The transverse-field Ising model on an 11-site fragment of the face-centred cubic lattice, at Γ = 1

With Pauli matrices on 11 sites, H = C − Γ Σ Xᵢ and C = Σ J ZᵢZⱼ over 16 bonds:
J = 1 on 1–2, 1–3, 2–3, 2–5, 3–4, 3–5, 3–6, 4–6, 6–8, 6–9, 7–9, 7–10, 8–9, 9–10, 9–11, 10–11
Bound the lowest energy E₀.

Bounds are rounded outwards (lower ones down, upper ones up), and the values g(b) are rounded down before they are summed. Errors come from the printed bounds.

C is least, −8, in 18 configurations, such as {2,3,9,10} down, which frustrates 2–3, 4–6, 6–8, 9–10. So −8 − 11×1 = −19 ≤ E₀ ≤ −11, the energy with every X = 1. Give each site half of its bonds' energy, of size at most ½Σ|J|. Xᵢ anticommutes with that, so E₀ ≥ −6×√(1² + 1²) − 2×√(1² + 1.5²) − √(1² + 2²) − 2×√(1² + 2.5²) ≥ −19.713. That ignores frustration. Sharing out only 0.35C, and bounding the rest by C's minimum, E₀ ≥ −0.65×8 − 6×√(1² + 0.35²) − 2×√(1² + 0.525²) − √(1² + 0.7²) − 2×√(1² + 0.875²) ≥ −17.694.

No off-diagonal element is positive, so E₀ ≥ min Hψ/ψ over configurations, for any ψ > 0 (Barta). Take ψ = r^(C/2) with r = 0.72. If flipping site i raises C by 2bᵢ, then Hψ/ψ = Σ g(bᵢ) with g(b) = −b/2 − 0.72ᵇ, which is at least −2.694 at b = 5, −2.269 at 4, −1.874 at 3, −1.519 at 2, −1.22 at 1, −1 at 0, −0.889 at −1, −0.93 at −2, −1.18 at −3, −1.722 at −4, −2.669 at −5. The worst configuration at each value of C:
C | configurations | down spins of the worst | Hψ/ψ
−8 | 18 | {2,3,9,10} | 2g(3) + 4g(2) + 2g(1) + 3g(0) ≥ −15.264
−6 | 144 | {2,3,9} | g(5) + g(3) + 2g(2) + g(1) + 5g(0) + g(−1) ≥ −14.715
−4 | 372 | {3,9} | 2g(5) + 7g(0) + 2g(−1) ≥ −14.166
−2 | 384 | {2,3,10} | 2g(3) + 2g(2) + g(1) + 3g(0) + 2g(−2) + g(−3) ≥ −14.046
0 | 350 | {1,5,6} | g(4) + 2g(2) + 2g(1) + 2g(0) + 2g(−2) + 2g(−3) ≥ −13.967
2 | 352 | {1,5,10} | g(3) + 2g(2) + g(1) + 2g(0) + g(−1) + 2g(−2) + g(−3) + g(−4) ≥ −13.783
4 | 184 | {2,3} | g(3) + 2g(2) + g(1) + g(0) + 4g(−2) + g(−3) + g(−5) ≥ −14.701
6 | 128 | {3} | g(5) + 3g(0) + g(−1) + 4g(−2) + g(−3) + g(−5) ≥ −14.152
8 | 78 | {1,5} | 2g(2) + g(1) + g(−1) + 4g(−2) + g(−3) + g(−4) + g(−5) ≥ −14.438
10 | 16 | {2} | g(3) + 2g(0) + 4g(−2) + 2g(−3) + g(−4) + g(−5) ≥ −14.345
12 | 20 | {1} | g(2) + g(−1) + 5g(−2) + 2g(−3) + g(−4) + g(−5) ≥ −13.809
16 | 2 | {} | 6g(−2) + 2g(−3) + g(−4) + 2g(−5) ≥ −15
So Barta's bound is E₀ ≥ −15.264.

The eigenvector certifies −13.69517 ≤ E₀ ≤ −13.69516. It has mean X ≈ 0.82, and weight ≈ 0.17 on the 18 minima of C. Optimized Barta and Rayleigh bounds, with sizes counted after symmetry, and errors from that upper end relative to the 2.69516 that it gains below −11:
  log ψ ∝ C (1 parameter): −15.242 (57%) and −13.581 (4.2%)
  a weight per bond (6 parameters): −14.561 (32%) and −13.634 (2.3%)
  + ZᵢZⱼ at distance 2 (14 parameters, 0.1 s): −13.898 (7.5%) and −13.6918 (0.12%)
  + all ZᵢZⱼ (21 parameters): −13.870 (6.5%) and −13.6931 (0.076%)
  + any function of each bᵢ (27 parameters, 0.2 s): −13.767 (2.7%) and −13.6944 (0.028%)
Minimizing ⟨H⟩ subject only to ⟨O†O⟩ ≥ 0 needs no enumeration. It gives −14.025 (12%; 68 moments) with O spanned by 1 and single Paulis, −14.025 (12%; 136 moments) with bond ZZ too and −13.6990 (0.14%; 779 moments, 0.6 s) with all bond strings.

The two simple lower bounds at other fields, each retuned, with wC shared out among the sites and the rest bounded by C's minimum:
Γ | w | anticommutation ≥ | r | Barta ≥ | E₀ ≤
0.25 | 0.1 | −10.43 | 0.522 | −9.36 | −8.71
3 | 1 | −37.10 | 0.8651 | −35.06 | −34.13
10 | 1 | −111.34 | 0.9531 | −110.72 | −110.37